A nuclear rotor with a frozen quasiparticle at spin 21/2: bounds from sums of squares

A rigid core with rotational constants a_k = 6, 1, 2 carries a fixed angular momentum j = (0, 0, 13/2). Its energy is Σ a_k (S_k − j_k)², less the constant 84.5. On the 22 states of S = 21/2, with [S_x, S_y] = iS_z,
H = 6 S_x² + S_y² + 2 S_z² − 26 S_z.
Bound the lowest eigenvalue E.

Bounds are rounded outwards (lower ones down, upper ones up). Gaps and percentages come from the printed numbers, unless stated otherwise.

A coherent state along the unit vector n has ⟨S_x²⟩ = 105 n_x² + 5.25, so ⟨H⟩ = 630 n_x² + 105 n_y² + 210 n_z² − 273 n_z + 47.25. At n = (0, 0, 1), E ≤ −15.7. At the unrounded minimum the curvatures of ⟨H⟩/S are 6.000 and 106.0, so harmonic fluctuations would lower its −15.75 by (√106.0 − √6.000)²/4, to −31.14 (uncertified). With m the projection on the unrounded best n, the states m = 19/2 and 17/2 lie 56.0 and 109 above m = 21/2, and |⟨21/2|H|17/2⟩| ≈ 36.2. Mixing m ≥ 17/2 gives E ≤ −26.69, m ≥ 13/2 gives E ≤ −29.73, m ≥ 5/2 gives E ≤ −30.87 and m ≥ −11/2 gives E ≤ −30.92.

Berezin–Lieb. H is an integral over coherent-state projectors, which resolve the identity, of a function found by S_x → 11.5 n_x and S_x² → 11.5·12 n_x² − 5.75. So E is at least that function's minimum on the sphere. The function is 828 n_x² + 138 n_y² + 276 n_z² − 299 n_z − 51.75. Adding −124.2 (n² − 1) and completing squares, E ≥ −51.75 + 124.2 − 149.5²/151.8 ≥ −74.8.

Real squares. Adding −0.8 times the Casimir S_x² + S_y² + S_z² = 120.75 gives H − 96.6 = 5.2 S_x² + 0.2 S_y² + 1.2 S_z² − 26 S_z. Completing each square, E ≥ 96.6 − 13²/1.2 ≥ −44.3. Equality would need the sharp values S_x = 0, S_y = 0 and S_z ≈ 10.8, against ΔS_x ΔS_y ≥ |⟨S_z⟩|/2 ≈ 5.4.

Complex squares are positive too, and bring in the commutators:
A = 5.26 S_x + 1.16 iS_y, A†A = 27.6676 S_x² + 1.3456 S_y² − 6.1016 S_z,
B = 1.26 S_z − 12.42, B†B = 1.5876 S_z² − 31.2984 S_z + 154.2564.
With −0.74 times the Casimir,
H − 89.355 = 5.26 S_x² + 0.26 S_y² + 1.26 S_z² − 26 S_z = A†A/5.26 + B†B/1.26 + r S_y² − 12.42²/1.26,
where r = 0.26 − 1.16²/5.26 ≈ 0.0042 > 0. So E ≥ 89.355 − 12.42²/1.26 ≥ −33.08.

Diagonalization gives E ≤ −30.9294, which is about 15.2 below the best coherent state's −15.75. Gaps are shares of that 15.2. The ground state's unrounded moments give ⟨A†A/5.26⟩ ≈ 0.52, ⟨B†B/1.26⟩ ≈ 1.5 and ⟨r S_y²⟩ ≈ 0.073. The harmonic estimate is too low by 1.4%. The best sums of squares of polynomials of degree d in the spin give these bounds, beside the (uncertified) moments of their dual solutions. Each row has its own certificate, which isn't printed, so d = 1 can beat the rounded squares above.
d | operators | E ≥ | gap | ⟨S_x²⟩ | ⟨S_y²⟩ | ⟨S_z²⟩ | ⟨S_z⟩ | time
1 | 4 | −32.9773 | 13% | 1.09 | 22.27 | 97.39 | 9.87 | 20 ms
2 | 9 | −30.9313 | 0.013% | 1.47 | 17.38 | 101.90 | 10.04 | 50 ms
3 | 16 | −30.9295 | 0.00066% | 1.47 | 17.37 | 101.91 | 10.04 | 0.1 s
exact | – | −30.9295 | – | 1.47 | 17.37 | 101.91 | 10.04 | –

For other spins, with the linear terms multiplied by S/10.5, the energy, that scale and each method's gap are below. The row S = 21/2 uses the figures above, and the others unrounded ones.
S | E ≤ | scale | Berezin–Lieb | real squares | d = 1 | d = 2
5/2 | 2.9 | 2.97 | 435% | 122% | 45% | 0.17%
5 | −1.0 | 6.67 | 334% | 101% | 25% | 0.033%
21/2 | −30.9 | 15.2 | 289% | 88% | 13% | 0.013%
21 | −168.3 | 31.9 | 266% | 80% | 7.5% | ≤0.01%
42 | −758.6 | 65.6 | 253% | 75% | 4.0% | ≤0.01%